Raising a lower bound with batches of operators: 8 electrons in 7 orbitals of azomethane with its N3–C4 bond stretched to 2.65 Å

Azomethane (C₂H₆N₂, SMILES C/N=N/C, with its heavy atoms numbered from the left), with its N3–C4 bond stretched from 1.43 to 2.65 Å. Bond lengths in Å: N2–N3 1.24. We keep 8 electrons in 7 localized RHF/6-31G orbitals, and freeze the other 24. Filled in the mean field: 1 = σ(N2–N3), 2 = σ(N3–C4), 3 = sp(N3), 4 = π(N2–N3). Empty: 5 = π*(N2–N3), 6 = σ*(N3–C4), 7 = σ*(N2–N3).

Let a_p and b_p remove an up and a down electron from orbital p, and E_pq = a_p†a_q + b_p†b_q. Then H = Σ h_pq E_pq + ½ Σ (pq|rs) (E_pq E_rs − δ_qr E_ps) is defined by these rounded integrals, with h_pq = h_qp and (pq|rs) = (qp|rs) = (rs|pq). Any others are set to zero. That can drop small repulsion integrals. With that and the rounding, this H is only a model of the active space. Energies are in millihartree.
h11 = −4905, h22 = −3141, h33 = −4211, h44 = −3703, h55 = −3544, h66 = −2786, h77 = −3485, h12 = −43, h13 = −241, h16 = 4, h17 = 376, h23 = −70, h26 = −989, h27 = 28, h36 = −14, h37 = 79, h45 = 443, h67 = 17
(11|11) = 861, (11|22) = 407, (11|33) = 499, (11|44) = 584, (11|55) = 596, (11|66) = 381, (11|77) = 772, (22|22) = 446, (22|33) = 456, (22|44) = 353, (22|55) = 370, (22|66) = 432, (22|77) = 405, (33|33) = 771, (33|44) = 464, (33|55) = 510, (33|66) = 413, (33|77) = 532, (44|44) = 518, (44|55) = 538, (44|66) = 331, (44|77) = 566, (55|55) = 580, (55|66) = 350, (55|77) = 601, (66|66) = 459, (66|77) = 384, (77|77) = 752
(12|12) = 23, (13|13) = 16, (14|14) = 61, (15|15) = 27, (16|16) = 16, (17|17) = 189, (23|23) = 56, (24|24) = 10, (25|25) = 11, (26|26) = 177, (27|27) = 17, (34|34) = 47, (35|35) = 65, (36|36) = 46, (37|37) = 46, (45|45) = 180, (46|46) = 8, (47|47) = 28, (56|56) = 11, (57|57) = 41, (67|67) = 19
(11|13) = 12, (11|26) = 172, (11|27) = −14, (11|36) = −9, (11|37) = −70, (22|12) = 14, (22|13) = 12, (22|16) = 10, (22|17) = −78, (22|23) = 27, (22|26) = 59, (22|36) = 24, (22|45) = −87, (33|16) = −9, (33|17) = −132, (33|23) = −13, (33|26) = 200, (33|27) = 12, (33|36) = −10, (33|37) = 62, (33|45) = −174, (33|67) = 16, (44|13) = 9, (44|26) = 131, (44|37) = −34, (55|26) = 146, (55|37) = −28, (66|12) = 10, (66|13) = 9, (66|16) = 8, (66|17) = −63, (66|23) = 19, (66|36) = 22, (66|45) = −68, (77|26) = 173, (77|27) = −11, (77|37) = −47
(12|16) = 17, (12|23) = 20, (12|27) = −17, (12|36) = 18, (12|67) = −19, (13|17) = −28, (13|26) = 12, (13|37) = −16, (13|45) = −20, (14|34) = 22, (14|35) = −32, (14|57) = 45, (15|34) = −16, (15|35) = 13, (15|47) = 27, (16|23) = 16, (16|27) = −15, (16|36) = 15, (16|67) = −14, (17|26) = −60, (17|37) = −23, (17|45) = 142, (23|27) = −12, (23|36) = 50, (23|37) = 11, (23|67) = −14, (24|25) = −10, (24|46) = 8, (24|56) = −9, (25|46) = −9, (25|56) = 10, (26|45) = −58, (27|36) = −11, (27|67) = 16, (34|35) = −54, (34|47) = −14, (34|57) = 14, (35|47) = 9, (35|57) = −22, (36|37) = 11, (36|67) = −13, (37|45) = −29

E₀ is the lowest energy of this finite-basis H for 8 electrons with total spin 0. ⟨H⟩ is linear in the moments γ_pq = ⟨E_pq⟩ and Γ(pq|rs) = ⟨E_pq E_rs⟩ − δ_qr γ_ps, the spin-free one- and two-electron reduced density matrices (RDMs). As H is real, we can take the state to be real, with γ_pq = γ_qp and Γ(pq|rs) = Γ(rs|pq) = Γ(qp|sr). Minimizing ⟨H⟩ over all values of the moments that meet a chosen set of necessary conditions is a semidefinite program, and gives a lower bound (the variational 2-RDM method, or bootstrap).

Our operators are the excitations E_pq, the triplet excitations M_pq = √6 b_p†a_q, the singlet pairs S_pq = b_q a_p + b_p a_q, the triplet pairs T_pq = √6 a_q a_p, the hole pairs S† and T†, and c_p = √2 a_p and c†. The square roots only clear fractions. Averaging a state over all directions of its spin leaves γ and Γ unchanged, so we always do so, for trial states too. Then γ and Γ determine the averages of our operators' products.

The N-representability conditions that we impose are:
- Sum rules, two for the number of electrons and one for the total spin: Σ γ_pp = 8, Σ_r Γ(pq|rr) = 7γ_pq and Σ_r Γ(pr|rq) = −2γ_pq.
- Box bounds: 0 ≤ γ_pp ≤ 2, 0 ≤ Γ(pp|qq) ≤ 4, and any other γ is within ±1 and Γ within ±2.
- ⟨A†A⟩ ≥ 0 for each single operator A above.
- The square O†O has ⟨O†O⟩ ≥ 0 for every real combination O of the operators in a chosen basis, so that their moment matrix ⟨A†B⟩ is positive semidefinite. It has a block for each type of operator, and the constant 1 counts as type E. Complete blocks give the P (S, T), Q (S†, T†) and G (E, M) conditions.

This H is small enough to diagonalize, so we do that first. To make a trial state, we take the main kets of the exact lowest state, and optimize and round their amplitudes. This trial state, which we don't normalize, gives an upper bound. In its kets, pq creates the singlet pair a_p†b_q† + a_q†b_p†, and pp creates a_p†b_p†.
ψ = 200|11 22 33 44⟩ − 76|11 33 44 66⟩ − 39|11 22 33 55⟩ + 16|11 33 55 66⟩ − 12|22 33 44 77⟩ − 11|11 26 33 44⟩ − 9|11 24 33 56⟩ − 8|11 22 44 55⟩ − 7|17 22 33 45⟩ + 5|14 22 33 57⟩ + 5|33 44 66 77⟩ + 4|11 22 37 45⟩ − 4|11 22 44 66⟩ − 4|11 23 44 66⟩ − 4|12 33 44 67⟩ + 4|22 33 55 77⟩ + 3|11 22 33 45⟩ − 3|11 22 33 77⟩ − 3|11 22 44 77⟩ + 3|11 26 33 55⟩ − 3|11 27 33 44⟩ + 3|11 33 44 67⟩ + 3|11 44 55 66⟩ + 3|17 33 45 66⟩ + 2|11 22 37 44⟩ − 2|11 37 45 66⟩ − 2|13 22 44 77⟩ − 2|14 33 57 66⟩ − 2|22 33 44 55⟩ − 2|33 55 66 77⟩ − |11 22 44 67⟩ + |11 27 36 44⟩ + |13 22 55 77⟩ + |17 26 33 45⟩ − |17 26 33 55⟩ + |24 33 56 77⟩
Its energy is U ≈ −18857.016, and its correlation energy, counted from its first ket, is 159. The orbitals hold 1.98, 1.73, 1.99, 1.91, 0.10, 0.27 and 0.02 electrons. By the gap we mean U minus the lower bound, and by a gain or loss a rise or fall of the lower bound. We also solve with complete blocks beforehand, and use that bound and E₀ to judge our progress and decide when to stop.

We start from 77 operators, and add 16 by a quick search that, after each solve, takes the candidate with the highest estimated gain per operator. That gives this basis:
Complete blocks: S, S†, T
Block E: E11, E13, E16, E17, E26, E33, E37, E44, E45, E54, E62
Block T†: T14†, T15†, T23†, T26†, T34†
The bound is then −19009.1.

For a large molecule, one solve for each operator is too slow, so here we add batches of up to 6. A candidate is an operator or small group that would give its block a negative eigenvalue at the minimizer, and its square is that of the lowest eigenvector. In each round we shortlist up to 80 candidates, by cheap estimates that use ψ. Choices are made before rounding, and ties or very near ties are broken arbitrarily. Gains, losses and computed bounds follow from the rounded gaps, so a very small gain or loss shows as zero. Moments, matrix entries, weights and other diagnostics are each rounded from unrounded values, so they can disagree in the last digits, or show as zero when small. Numbers are computed in floating point unless they are called proved. Proved bounds are rounded outwards, and the windows between them come from the printed numbers, as do percentages. By the minimizer we mean the optimal moments, taken near their analytic centre if they aren't unique.

If a square averages to −v at the minimizer, forcing it up to zero should raise the bound by about kv²/2, where k is its stiffness. A new operator often gains more than that, since it allows other squares too. One extra solve gives the stiffness of every square: 1/k = gᵀ(∇²Φ)⁻¹g, where g is the gradient of that average with respect to the independent moments, and Φ = −μ Σ log det is the interior-point solver's barrier, summed over the blocks and scalar inequalities, at the central path's point with μ = gap/200.

Candidates can overlap, if they push the minimizer the same way. With C_ij = g_iᵀ(∇²Φ)⁻¹g_j, the overlap of two is C_ij/√(C_ii C_jj), and a batch's joint estimate is the maximum of w·v − wᵀCw/2 over weights w ≥ 0. We fill batches in several ways: by violation per operator, by estimate per operator, by whatever adds most to the joint estimate per operator, and by estimate within each of the two most promising blocks, if that gives a full batch that is new. To offset the factors √6, we divide the violations in blocks M, T and T† by 3 before comparing them. We then solve again for each batch and keep the best. The gains of single candidates and pairs are shown only for comparison, and the pairs are mostly those with the lowest and highest overlaps.

The dual solution is a certificate: it writes ⟨H⟩ as the bound plus nonnegative terms, such as weighted squares. A term's slack is its value in ψ, so the slacks add up to the gap and show where the bound, or ψ, falls short. In a tight certificate, an operator's square can therefore have a large weight only if the operator nearly annihilates ψ. A certificate's split into squares isn't unique, so squares that we quote in different places can come from different splits.

Round 1. The gap is 152.1.
The off-diagonal moments that lower the minimizer's energy most, relative to ψ, are Γ(17|22) = 0.52 (−0.01 in ψ; coefficient −156 in ⟨H⟩, counting every term with this moment), Γ(22|45) = 0.51 (0.04 in ψ; coefficient −174 in ⟨H⟩) and Γ(17|45) = −0.45 (−0.19 in ψ; coefficient 284 in ⟨H⟩).
The candidates in any of the batches:
add | lowest eigenvector of the enlarged matrix | eigenvalue −v | eigenvector's square in ψ | k | kv²/2 | gain
E12 | 0.7 E12 − 0.4 E44 + 0.4 E13 + 0.3 E33 + … | −1.5 | 0.06 | 2.6 | 2.9 | 8.3
E21 | 0.7 E21 − 0.5 E44 + 0.5 E33 − 0.2 E26 + … | −1.1 | 0.23 | 2.2 | 1.3 | 4.3
E22 | 0.6 E22 − 0.4 E45 − 0.4 E17 − 0.3 E54 + … | −0.70 | 0.21 | 69 | 17 | 17.4
E23 | 0.7 E23 − 0.5 E13 − 0.4 E11 + 0.3 E44 + … | −0.90 | 0.15 | 2.9 | 1.2 | 2.0
E27 | 0.8 E27 − 0.5 E11 + 0.3 E44 + 0.2 E33 + … | −0.42 | 0.066 | 52 | 4.6 | 6.8
E31 | 0.6 E45 − 0.6 E31 − 0.3 E26 − 0.1 E62 + … | −0.23 | 0.013 | 200 | 5.3 | 6.7
E32 | 0.7 E32 − 0.5 E11 + 0.4 E44 − 0.2 E16 + … | −0.80 | 0.052 | 3.1 | 1.0 | 3.0
E35, E41 | 0.7 E35 − 0.7 E41 | −0.59 | 0.046 | 100 | 17 | 11.9
E71 | 0.6 E17 + 0.6 E45 + 0.3 E54 + 0.3 E71 + … | −0.15 | 0.083 | 1800 | 20 | 35.5
T24† | 0.7 T24† − 0.5 T14† + 0.4 T15† + 0.2 T34† | −2.2 | 0.03 | 0.89 | 2.2 | 1.4
T35† | 0.7 T35† − 0.6 T14† + 0.3 T15† + 0.2 T34† | −0.50 | 0.008 | 14 | 1.8 | 2.8
T36† | 0.7 T36† + 0.7 T26† + 0.2 T23† | −0.55 | 0.013 | 22 | 3.3 | 5.3
T37† | 0.7 T37† − 0.7 T23† − 0.3 T26† | −0.26 | 0.009 | 34 | 1.1 | 1.4
T47† | 0.6 T47† + 0.6 T15† + 0.5 T34† − 0.05 T14† | −0.21 | 0.051 | 100 | 2.2 | 4.6
T57† | 0.8 T14† + 0.6 T15† − 0.1 T57† + … | −0.092 | 0.088 | 840 | 3.6 | 3.4
Some pairs of them:
one | other | overlap | gain from both
E12 | E21 | 0.91 | 10.1
E12 | T24† | 0.94 | 9.6
E23 | E71 | 0.00 | 37.2
E35, E41 | T36† | −0.13 | 17.8
The batches:
filled by | candidates | sum of estimates | joint estimate | gain
most violated | E12; E21; E23; E32; T24†; E22 | 25.6 | 20 | 31.9
highest estimates | E71; E22; E35, E41; E31; E27 | 63.9 | 57 | 77.8
best joint estimate | E71; E22; E35, E41; T36†; E27 | 61.9 | 67 | 81.3
block T† only | T57†; T36†; T24†; T47†; T35†; T37† | 14.2 | 15 | 24.3
We keep E22, E27, E35, E41, E71 and T36†. To see why E22 and E11 go together, note that E22|11 22 33 44⟩ = E11|11 22 33 44⟩. So this ket of ψ is annihilated by E22 − E11. Its square averages to 0.53 in ψ, against 3.5 for E22 alone. The new certificate has E22 in the square of E17 + 0.83 E45 − 0.63 E16 − 0.34 E22 + 0.28 E11 + 0.23 E71 + …, with weight 43, and its cross terms with E22 supply −36 of the coefficient −156 of Γ(17|22) in ⟨H⟩.

Round 2. The gap is 70.8.
Slack in each block or other part of the certificate, leaving out any that rounds to zero: single operators 3, E 22, S 12, S† 18, T 15, T† 1.
Off the diagonal, the energy is lowered most by Γ(17|45) = −0.30 (−0.19 in ψ; coefficient 284 in ⟨H⟩), Γ(17|66) = 0.19 (0.00 in ψ; coefficient −126 in ⟨H⟩) and Γ(45|66) = 0.16 (0.00 in ψ; coefficient −136 in ⟨H⟩).
The candidates in any of the batches:
add | eigenvector | −v | in ψ | k | kv²/2 | gain
E12 | 0.7 E12 − 0.5 E44 + 0.5 E33 − 0.1 E13 + … | −1.5 | 0.05 | 0.81 | 0.9 | 3.0
E21 | 0.7 E21 − 0.5 E44 + 0.5 E33 − 0.08 E45 + … | −1.3 | 0.18 | 0.83 | 0.7 | 1.7
E23 | 0.7 E23 − 0.6 E13 + 0.3 E45 + 0.2 E54 + … | −1.2 | 0.16 | 1.6 | 1.2 | 1.4
E31 | 0.7 E45 − 0.7 E31 + 0.2 E22 − 0.1 E11 + … | −0.18 | 0.022 | 160 | 2.6 | 4.0
E42 | 0.7 E42 + 0.7 E41 + 0.05 E35 | −0.91 | 0.091 | 1.6 | 0.7 | 0.2
E55 | 0.6 E17 + 0.5 E55 + 0.3 E44 − 0.3 E37 + … | −0.13 | 0.034 | 440 | 3.7 | 17.3
E57 | 0.7 E57 + 0.5 E41 − 0.5 E35 | −0.11 | 0.005 | 760 | 4.6 | 6.8
E66 | 0.5 E66 − 0.4 E17 + 0.4 E22 − 0.4 E45 + … | −0.25 | 0.038 | 220 | 6.9 | 17.9
E73 | 0.5 E37 − 0.5 E45 + 0.3 E16 + 0.1 E73 + … | −0.023 | 0.057 | 1400 | 0.4 | 3.5
E77 | 0.6 E45 + 0.5 E77 + 0.4 E26 + 0.3 E11 + … | −0.068 | 0.020 | 810 | 1.9 | 7.1
T12† | 0.6 T26† − 0.6 T12† − 0.4 T23† − 0.1 T36† | −0.22 | 0.011 | 43 | 1.0 | 1.7
T13† | 0.7 T13† + 0.7 T23† + 0.2 T26† + 0.04 T36† | −2.1 | <0.01 | 0.43 | 0.9 | 1.7
T24† | 0.7 T24† − 0.7 T14† − 0.2 T34† + 0.1 T15† | −2.1 | 0.02 | 0.37 | 0.8 | 0.2
T25† | 0.7 T34† + 0.6 T25† − 0.4 T14† + … | −0.77 | 0.28 | 1.0 | 0.3 | 0.5
T35† | 0.7 T35† − 0.7 T14† + 0.2 T15† + 0.1 T34† | −0.42 | 0.007 | 30 | 2.6 | 3.4
T47† | 0.7 T15† + 0.5 T34† + 0.5 T47† + … | −0.14 | 0.019 | 180 | 1.8 | 3.7
Some pairs of them:
one | other | overlap | gain from both
E12 | E21 | 0.99 | 4.0
E21 | E42 | 0.99 | 1.7
E55 | E77 | −0.23 | 20.0
T12† | T13† | 0.06 | 3.0
The batches:
filled by | candidates | sum of estimates | joint estimate | gain
most violated | E12; E21; E23; E42; T24†; T13† | 5.2 | 1.1 | 5.9
highest estimates | E66; E57; E55; T35†; E31; E77 | 22.3 | 19 | 34.1
best joint estimate | E66; E55; E77; E57; E31; E73 | 20.1 | 20 | 39.1
block E only | E66; E57; E55; E31; E77; E23 | 20.9 | 20 | 34.7
block T† only | T35†; T47†; T12†; T13†; T24†; T25† | 7.4 | 7.0 | 10.9
We keep E31, E55, E57, E66, E73 and E77.

Round 3. The gap is 31.7.
Slack by part: single operators 2.4, E 6.7, S 7.4, S† 12.1, T 2.6, T† 0.5.
Off the diagonal, the energy is lowered most by Γ(17|17) = −0.19 (−0.12 in ψ; coefficient 189 in ⟨H⟩), Γ(17|45) = −0.215 (−0.186 in ψ; coefficient 284 in ⟨H⟩), Γ(12|36) = −0.23 (0.00 in ψ; coefficient 36 in ⟨H⟩) and Γ(45|45) = −0.42 (−0.37 in ψ; coefficient 180 in ⟨H⟩).
The candidates in any of the batches:
add | eigenvector | −v | in ψ | k | kv²/2 | gain
E12 | 0.7 E12 − 0.7 E13 + 0.07 E45 + 0.05 E33 + … | −1.2 | 0.02 | 0.72 | 0.5 | 0.3
E21 | 0.7 E31 − 0.7 E21 − 0.06 E33 + 0.05 E37 + … | −1.1 | 0.14 | 0.73 | 0.4 | 0.1
E23 | 0.7 E23 + 0.5 E11 − 0.5 E44 − 0.09 E16 + … | −1.5 | 0.16 | 0.38 | 0.4 | 0.7
E32 | 0.7 E32 + 0.5 E11 − 0.5 E44 − 0.08 E45 + … | −1.6 | 0.03 | 0.37 | 0.5 | 0.3
E47 | 0.7 E47 − 0.6 E35 + 0.2 E41 + 0.2 E57 | −0.024 | 0.0028 | 980 | 0.3 | 0.6
E61 | 0.8 E45 + 0.4 E27 − 0.3 E37 − 0.07 E61 + … | −0.0073 | 0.013 | 3000 | 0.1 | 0.2
E67 | 0.7 E67 + 0.5 E31 + 0.3 E33 − 0.3 E44 + … | −0.083 | 0.016 | 150 | 0.5 | 0.7
M22, M44 | 0.7 M22 + 0.7 M44 | −0.077 | 0.030 | 100 | 0.3 | 0.1
T12†, T13† | 0.7 T13† + 0.7 T12† + 0.1 T26† + 0.05 T23† + … | −2.4 | <0.01 | 0.19 | 0.5 | 1.0
T13† | 0.7 T13† + 0.6 T26† + 0.3 T23† + 0.1 T36† | −0.49 | 0.006 | 0.88 | 0.1 | 0.9
T24† | 0.7 T24† − 0.7 T34† + 0.08 T15† − 0.05 T14† | −2.3 | 0.02 | 0.18 | 0.5 | 0.1
T27† | 0.8 T23† + 0.6 T26† + 0.2 T36† − 0.1 T27† | −0.012 | 0.016 | 740 | 0.1 | 0.2
T37† | 0.7 T36† + 0.7 T37† + 0.1 T26† + … | −0.062 | 0.012 | 48 | 0.1 | 0.1
T47† | 0.8 T15† + 0.4 T14† + 0.4 T47† + 0.08 T34† | −0.0087 | 0.012 | 1200 | <0.1 | 0.1
Some pairs of them:
one | other | overlap | gain from both
E12 | E21 | 1.00 | 0.5
E23 | E32 | 1.00 | 1.1
E47 | T37† | 0.01 | 0.7
E61 | E67 | −0.10 | 0.9
The batches:
filled by | candidates | sum of estimates | joint estimate | gain
most violated | E32; E23; E12; E21; T24†; T13† | 2.4 | 0.6 | 1.8
highest estimates | E12; E67; E32; T24†; E23; E21 | 2.8 | 1.0 | 2.7
best joint estimate | E12; E67; E47; M22, M44; E61 | 1.7 | 1.7 | 2.1
block E only | E12; E67; E32; E23; E21; E47 | 2.6 | 1.3 | 3.4
block T† only | T24†; T12†, T13†; T37†; T27†; T47† | 1.2 | 0.7 | 1.7
We keep E12, E21, E23, E32, E47 and E67.

Round 4. The gap is 28.32.
Terms with most slack, taking at most one from each block: the square of E17 + 0.75 E45 + 0.29 E54 − 0.26 E37 + … with weight 284 has 3.4; the square of S33† + 0.52 S13† + 0.38 S11† − 0.23 S45† + … with weight 119 has 2.5.
The candidates in any of the batches:
add | eigenvector | −v | in ψ | k | kv²/2 | gain
E14 | 0.8 E57 + 0.4 E41 − 0.3 E35 + 0.2 E14 + … | −0.0016 | 0.0040 | 16000 | 0.02 | 0.11
E15 | 0.8 E15 + 0.5 E47 − 0.4 E35 − 0.04 E57 + … | −0.013 | 0.0017 | 710 | 0.06 | 0.20
E25 | 0.8 E25 − 0.5 E41 − 0.3 E57 − 0.3 E35 + … | −0.077 | 0.022 | 16 | 0.05 | 0.11
E34 | 0.7 E34 − 0.6 E57 − 0.3 E41 − 0.2 E47 + … | −0.011 | 0.0030 | 870 | 0.05 | 0.21
E34, E65 | 0.8 E34 + 0.6 E65 − 0.1 E41 − 0.1 E57 + … | −0.13 | 0.033 | 12 | 0.10 | 0.27
E36 | 0.7 E36 − 0.7 E45 − 0.2 E54 − 0.08 E71 + … | −0.17 | 0.005 | 8.2 | 0.12 | 0.43
E53 | 0.7 E47 + 0.6 E35 − 0.3 E57 + 0.1 E53 + … | −0.015 | 0.0092 | 1500 | 0.17 | 0.49
E61 | 0.6 E45 + 0.6 E27 − 0.4 E37 − 0.08 E61 + … | −0.011 | 0.015 | 2500 | 0.15 | 0.43
E76 | 0.8 E12 − 0.4 E45 + 0.2 E32 − 0.2 E76 + … | −0.011 | 0.014 | 1700 | 0.10 | 0.28
M22, M44 | 0.7 M22 + 0.7 M44 | −0.075 | 0.030 | 130 | 0.37 | 0.19
T35†, T46† | 0.8 T35† + 0.6 T46† + 0.05 T14† + 0.04 T15† + … | −0.24 | 0.081 | 3.0 | 0.09 | 0.07
Some pairs of them:
one | other | overlap | gain from both
E14 | E53 | −0.25 | 0.69
E34, E65 | T35†, T46† | 0.99 | 0.30
E36 | T35†, T46† | 0.87 | 0.46
E61 | M22, M44 | 0.00 | 0.61
The batches:
filled by | candidates | sum of estimates | joint estimate | gain
most violated | E36; E25; E34, E65; T35†, T46† | 0.36 | 0.17 | 0.88
highest estimates | M22, M44; E53; E61; E36; E76 | 0.91 | 0.84 | 1.67
best joint estimate | M22, M44; E53; E61; E36; E14 | 0.83 | 0.89 | 1.76
block E only | E53; E61; E36; E76; E15; E34 | 0.65 | 0.57 | 1.78
We keep E15, E34, E36, E53, E61 and E76. The new certificate has E53 in the square of E57 − 0.75 E47 − 0.52 E35 − 0.09 E53 + …, with weight 31, and its cross terms with E53 supply 4.4 of the coefficient 18 of Γ(35|47) in ⟨H⟩.

Round 5. The gap is 26.54.
The candidates in any of the batches:
add | eigenvector | −v | in ψ | k | kv²/2 | gain
E14 | 0.6 E57 + 0.6 E34 + 0.3 E14 + 0.3 E41 + … | −0.0045 | 0.0059 | 3600 | 0.04 | 0.18
E25 | 0.8 E25 − 0.5 E41 − 0.3 E57 − 0.1 E35 + … | −0.10 | 0.028 | 10 | 0.05 | 0.16
E42 | 0.8 E15 + 0.6 E42 − 0.2 E35 + 0.08 E47 + … | −0.090 | 0.028 | 8.9 | 0.04 | 0.15
E43 | 0.8 E34 − 0.4 E43 − 0.2 E47 + 0.2 E57 + … | −0.016 | 0.0066 | 1700 | 0.22 | 0.46
E46 | 0.7 E46 + 0.6 E15 − 0.3 E35 + 0.2 E47 + … | −0.040 | 0.0092 | 41 | 0.03 | 0.13
E63 | 0.7 E27 − 0.4 E36 + 0.3 E26 − 0.08 E63 + … | −0.010 | 0.011 | 3700 | 0.19 | 0.58
E72 | 0.7 E36 + 0.5 E16 + 0.3 E26 − 0.08 E72 + … | −0.0084 | 0.010 | 1900 | 0.07 | 0.13
M26, M54, M62 | 0.9 M26 − 0.4 M62 + 0.1 M54 | −0.060 | 0.038 | 270 | 0.49 | 0.82
M55, M66 | 0.8 M66 + 0.6 M55 | −0.061 | 0.029 | 150 | 0.28 | 0.13
T12†, T45† | 0.7 T45† − 0.7 T12† − 0.2 T23† + 0.07 T36† + … | −0.25 | 0.012 | 1.9 | 0.06 | 0.17
T47† | 0.9 T15† + 0.4 T47† + 0.2 T34† + 0.2 T14† | −0.0079 | 0.011 | 1100 | 0.03 | 0.07
Some pairs of them:
one | other | overlap | gain from both
E25 | T12†, T45† | 0.95 | 0.27
E42 | E46 | −0.32 | 0.32
E42 | T12†, T45† | 1.00 | 0.22
M26, M54, M62 | T12†, T45† | 0.00 | 1.00
The batches:
filled by | candidates | sum of estimates | joint estimate | gain
most violated | E25; E42; T12†, T45†; E46; E43 | 0.40 | 0.36 | 1.00
highest estimates | E43; E63; M26, M54, M62; E72 | 0.97 | 0.83 | 1.87
best joint estimate | E43; E63; M55, M66; E42; T47† | 0.76 | 0.78 | 1.45
block E only | E43; E63; E72; E25; E14; E42 | 0.61 | 0.45 | 1.69
We keep E43, E63, E72, M26, M54 and M62.

Round 6. The gap is 24.67.
The candidates in any of the batches:
add | eigenvector | −v | in ψ | k | kv²/2 | gain
E14 | 0.6 E34 + 0.6 E57 + 0.4 E14 + 0.2 E41 + … | −0.0062 | 0.0041 | 3800 | 0.07 | 0.40
E24 | 0.8 E34 + 0.5 E35 − 0.3 E43 + 0.2 E24 + … | −0.013 | 0.011 | 680 | 0.06 | 0.17
E25 | 0.8 E25 − 0.5 E41 − 0.3 E57 + 0.1 E43 + … | −0.10 | 0.028 | 11 | 0.06 | 0.17
E42 | 0.8 E15 + 0.6 E42 − 0.2 E35 + 0.1 E47 + … | −0.091 | 0.030 | 10 | 0.04 | 0.19
E46 | 0.7 E46 + 0.6 E15 − 0.3 E35 + 0.2 E47 + … | −0.043 | 0.010 | 44 | 0.04 | 0.15
E74 | 0.7 E35 + 0.7 E47 + 0.2 E34 + 0.05 E74 + … | −0.0045 | 0.0051 | 2600 | 0.03 | 0.19
M17 | 0.7 M26 − 0.6 M17 − 0.3 M62 + 0.08 M54 | −0.052 | 0.030 | 180 | 0.24 | 0.45
M45, M55, M66 | 0.7 M66 − 0.6 M45 + 0.3 M55 + 0.1 M54 + … | −0.11 | 0.015 | 110 | 0.67 | 1.16
M63 | 0.9 M26 − 0.4 M62 + 0.06 M54 + 0.03 M63 | −0.0049 | 0.015 | 1300 | 0.02 | 0.11
M71 | 0.9 M26 − 0.4 M62 + 0.06 M54 + 0.04 M71 | −0.0073 | 0.018 | 1300 | 0.03 | 0.18
T12†, T45† | 0.7 T45† − 0.7 T12† − 0.2 T23† + 0.08 T36† + … | −0.25 | 0.012 | 2.1 | 0.07 | 0.19
Some pairs of them:
one | other | overlap | gain from both
E14 | E74 | −0.46 | 0.78
E24 | E74 | 0.13 | 0.36
E25 | T12†, T45† | 0.99 | 0.28
E42 | T12†, T45† | 0.99 | 0.26
The batches:
filled by | candidates | sum of estimates | joint estimate | gain
most violated | E25; E42; E46; T12†, T45†; M17 | 0.45 | 0.39 | 0.90
highest estimates | M17; M45, M55, M66; E14; E25 | 1.04 | 1.0 | 2.17
best joint estimate | M17; M45, M55, M66; E14; E74 | 1.01 | 1.1 | 2.49
block M only | M17; M45, M55, M66; M71; M63 | 0.96 | 0.87 | 4.14
block E only | E14; E25; E24; E46; E42; E74 | 0.30 | 0.32 | 1.31
We keep M17, M45, M55, M63, M66 and M71. Note that M17|22 33 44 77⟩ = −M71|11 22 33 44⟩. These kets have amplitudes −12 and 200 in ψ, so they cancel in M17 − 0.06 M71. Its square averages to 0.0069 in ψ, against 0.030 for M17 alone. The new certificate has M71 in the square of M17 + 0.35 M45 − 0.11 M54 − 0.09 M71 + …, with weight 80, and its cross terms with M71 supply 42 of the coefficient 189 of Γ(17|17) in ⟨H⟩.

Round 7. The gap is 20.53.
The candidates in any of the batches:
add | eigenvector | −v | in ψ | k | kv²/2 | gain
E14 | 0.7 E34 + 0.4 E14 + 0.4 E57 + 0.3 E15 + … | −0.0050 | 0.0043 | 4200 | 0.05 | 0.27
E24 | 0.8 E34 + 0.4 E35 − 0.2 E43 + 0.2 E24 + … | −0.015 | 0.014 | 510 | 0.06 | 0.18
E25 | 0.7 E25 − 0.5 E41 − 0.4 E57 − 0.3 E35 + … | −0.062 | 0.023 | 10 | 0.02 | 0.11
E42 | 0.7 E15 + 0.6 E42 − 0.2 E35 + 0.1 E43 + … | −0.094 | 0.036 | 7.0 | 0.03 | 0.17
E46 | 0.7 E15 + 0.5 E46 + 0.4 E47 − 0.2 E35 + … | −0.032 | 0.0064 | 53 | 0.03 | 0.20
E51 | 0.9 E15 + 0.3 E57 + 0.2 E41 + 0.03 E51 + … | −0.0019 | 0.0029 | 6700 | 0.01 | 0.09
E74 | 0.8 E47 + 0.5 E35 + 0.1 E34 + 0.07 E74 + … | −0.0081 | 0.0068 | 5500 | 0.18 | 0.45
E75 | 0.6 E57 + 0.6 E35 + 0.3 E41 − 0.2 E75 + … | −0.0056 | 0.0051 | 3200 | 0.05 | 0.33
M22 | 0.8 M22 + 0.4 M17 + 0.3 M45 − 0.2 M55 + … | −0.031 | 0.024 | 220 | 0.11 | 0.52
M33 | 0.7 M33 + 0.5 M26 + 0.3 M66 − 0.3 M17 + … | −0.0040 | 0.011 | 1500 | 0.01 | 0.05
M37 | 0.7 M37 − 0.6 M26 + 0.3 M55 + 0.2 M62 + … | −0.038 | 0.019 | 140 | 0.10 | 0.17
M44 | 0.8 M17 + 0.4 M45 − 0.3 M44 − 0.3 M55 + … | −0.0052 | 0.0094 | 2600 | 0.04 | 0.13
M67 | 0.8 M66 + 0.5 M67 − 0.2 M45 − 0.2 M17 + … | −0.013 | 0.030 | 280 | 0.02 | 0.05
M73 | 0.7 M17 + 0.6 M26 + 0.3 M66 + 0.03 M73 + … | −0.0036 | 0.0092 | 5700 | 0.04 | 0.17
T12†, T45† | 0.7 T45† − 0.7 T12† − 0.2 T23† + 0.1 T36† + … | −0.22 | 0.012 | 1.7 | 0.04 | 0.13
Some pairs of them:
one | other | overlap | gain from both
E25 | T12†, T45† | 0.98 | 0.16
E42 | E46 | −0.39 | 0.41
E42 | M73 | 0.00 | 0.34
E42 | T12†, T45† | 0.99 | 0.21
The batches:
filled by | candidates | sum of estimates | joint estimate | gain
most violated | E42; E25; T12†, T45†; E46; E24 | 0.18 | 0.16 | 0.72
highest estimates | E74; M22; M37; E24; E14; E75 | 0.55 | 0.55 | 2.24
best joint estimate | E74; E14; M37; M22; E24; E51 | 0.51 | 0.59 | 1.97
block E only | E74; E24; E14; E75; E42; E46 | 0.40 | 0.43 | 1.97
block M only | M22; M37; M73; M44; M67; M33 | 0.32 | 0.24 | 1.33
We keep E14, E24, E74, E75, M22 and M37.

Round 8. The gap is 18.29.
Slack by part: single operators 1.0, E 8.4, M 1.7, S 1.4, S† 5.1, T 0.7.
Terms with most slack: the square of E17 + 0.76 E45 + 0.28 E54 − 0.22 E33 + … with weight 294 has 2.4; the square of S33† + 0.41 S13† + 0.32 S11† − 0.27 S45† + … with weight 107 has 2.0.
Off the diagonal, the energy is lowered most by Γ(17|45) = −0.208 (−0.186 in ψ; coefficient 284 in ⟨H⟩), Γ(26|45) = 0.13 (0.08 in ψ; coefficient −116 in ⟨H⟩) and Γ(33|45) = 0.050 (0.034 in ψ; coefficient −348 in ⟨H⟩).
The candidates in any of the batches:
add | eigenvector | −v | in ψ | k | kv²/2 | gain
E25 | 0.7 E25 − 0.5 E41 + 0.3 E43 − 0.3 E57 + … | −0.092 | 0.032 | 6.0 | 0.03 | 0.23
E42 | 0.6 E42 + 0.6 E15 − 0.4 E35 − 0.06 E43 + … | −0.13 | 0.037 | 4.6 | 0.04 | 0.19
E46 | 0.8 E15 + 0.5 E46 + 0.3 E47 − 0.3 E35 + … | −0.032 | 0.0058 | 34 | 0.02 | 0.12
E51 | E15 + 0.2 E57 − 0.1 E47 + 0.04 E51 + … | −0.0031 | 0.0033 | 11000 | 0.05 | 0.22
E52 | 0.7 E14 − 0.5 E34 + 0.3 E75 − 0.09 E52 + … | −0.013 | 0.015 | 190 | 0.02 | 0.17
E64 | 0.6 E47 − 0.5 E34 + 0.5 E14 − 0.04 E64 + … | −0.0027 | 0.0054 | 4700 | 0.02 | 0.07
E65 | 0.8 E65 − 0.5 E24 − 0.2 E41 − 0.2 E35 + … | −0.072 | 0.055 | 99 | 0.26 | 0.55
M16 | 0.8 M45 − 0.5 M16 − 0.2 M26 − 0.2 M54 + … | −0.013 | 0.018 | 150 | 0.01 | 0.03
M32 | 0.7 M22 + 0.5 M32 + 0.4 M45 − 0.3 M55 + … | −0.012 | 0.023 | 210 | 0.02 | 0.08
M33 | 0.7 M33 + 0.5 M66 + 0.3 M22 + 0.3 M26 + … | −0.0066 | 0.013 | 2600 | 0.06 | 0.26
M36 | 0.6 M26 + 0.5 M66 + 0.4 M36 + 0.3 M22 + … | −0.0081 | 0.014 | 740 | 0.02 | 0.09
M67 | 0.8 M66 + 0.6 M67 + 0.2 M22 + 0.2 M26 + … | −0.023 | 0.038 | 200 | 0.05 | 0.13
M73 | 0.6 M17 − 0.5 M37 + 0.5 M26 + 0.04 M73 + … | −0.0068 | 0.015 | 880 | 0.02 | 0.21
T45† | 0.7 T45† − 0.7 T23† + 0.2 T36† − 0.05 T26† | −0.17 | 0.009 | 1.4 | 0.02 | 0.05
Some pairs of them:
one | other | overlap | gain from both
E25 | E42 | 0.99 | 0.31
E25 | E52 | 0.98 | 0.36
E42 | E46 | −0.52 | 0.40
E65 | M16 | 0.03 | 0.57
The batches:
filled by | candidates | sum of estimates | joint estimate | gain
most violated | E42; E25; E65; T45†; E46; E52 | 0.39 | 0.42 | 1.27
highest estimates | E65; M33; M67; E51; E42; E25 | 0.49 | 0.55 | 1.52
best joint estimate | E65; E42; M33; E51; M73; M36 | 0.45 | 0.58 | 1.65
block E only | E65; E51; E42; E25; E46; E64 | 0.42 | 0.45 | 1.34
block M only | M33; M67; M36; M73; M32; M16 | 0.18 | 0.15 | 0.85
We keep E42, E51, E65, M33, M36 and M73. The new certificate has E51 in the square of E15 + 0.45 E57 + 0.41 E34 + 0.03 E51 + …, with weight 69, and its cross terms with E51 supply 4.7 of the coefficient 27 of Γ(15|15) in ⟨H⟩.

With 48 operators added, the bound is −18873.66 and the gap is 16.64. We stop here to keep the program small.

To judge what completing one block would gain, we can add up kv²/2 over the negative eigenvectors that it would have at the last minimizer:
block | lowest eigenvalue | Σ kv²/2 | gain
E | −0.023 | 0.16 | 0.67
M | −0.045 | 0.65 | 2.17
T† | −0.020 | 0.06 | 1.19
Completing every block, which gives all of P, Q and G, would leave a gap of 13.26. Adding the T1 and T2 conditions as well, ⟨O†O + OO†⟩ ≥ 0 for every cubic O, would leave 2.592.

Call an orbital full if it holds over 1.5 electrons in ψ, empty if under 0.5, and otherwise half-full. This is what the bound loses when a whole class of operators is taken out of the basis, leaving aside the constant and any linear operators:
block | takes electrons from | puts them into | operators | loss
E | full | full | 16 | 269.4
E | empty | full | 10 | 489
E | full | empty | 10 | 421
E | empty | empty | 8 | 32.1
M | empty | full | 5 | 6.18
M | full | full | 2 | 0.87
M | full | empty | 5 | 5.68
M | empty | empty | 2 | 1.57
S | full, full | – | 10 | 3.27
S | empty, full | – | 12 | 2.02
S | empty, empty | – | 6 | 9.19
S† | – | full, full | 10 | 31.1
S† | – | empty, full | 12 | 18.0
S† | – | empty, empty | 6 | 17.8
T | full, full | – | 6 | 0.26
T | empty, full | – | 12 | 0.38
T | empty, empty | – | 3 | 0.01
T† | – | full, full | 3 | 0.00
T† | – | empty, full | 3 | 0.00

The sum-of-squares certificate for the conditions that we chose, rounded to rational numbers and verified in exact arithmetic, proves E₀ ≥ −18873.67. These are some of its main squares:
weight | operator | slack
576 | E17 + 0.27 E45 + 0.17 E54 − 0.1 E33 + … | 1.3
172 | E45 + 0.22 E54 + 0.19 E11 − 0.19 E33 + … | 1.1
125 | S33† + 0.27 S37† + 0.25 S13† − 0.2 S45† + … | 1.8
98 | M17 + 0.28 M45 + 0.14 M66 + 0.14 M22 + … | 0.4
94 | E26 − 0.65 E66 − 0.52 E22 + 0.44 E77 + … | 0.6
28 | M26 + 0.66 M33 + 0.56 M66 + 0.54 M22 + … | 0.8
Note that E17|17 22 33 45⟩ = 2 E54|11 22 33 44⟩ and E17|14 22 33 57⟩ = −E54|11 22 33 44⟩. In ψ, |17 22 33 45⟩, |14 22 33 57⟩ and |11 22 33 44⟩ have amplitudes −7, 5 and 200, so they cancel in E17 + 0.095 E54. Its square averages to 0.0084 in ψ, against 0.026 for E17 alone.
Note that E45|11 22 33 55⟩ = E54|11 22 33 44⟩. These kets have amplitudes −39 and 200 in ψ, so they cancel in E45 + 0.2 E54. Its square averages to 0.027 in ψ, against 0.10 for E45 alone.
Since S33† puts an electron into the nearly full sp(N3), it nearly annihilates ψ, and its square averages to only 0.0081 there.

With the trial state, we have proved −18873.67 ≤ E₀ ≤ −18857.01, a window of 16.66, or 10% of ψ's correlation energy. Our earlier diagonalization gave E₀ ≈ −18858.99, so the lower bound is off by 14.68 and the upper by 1.98.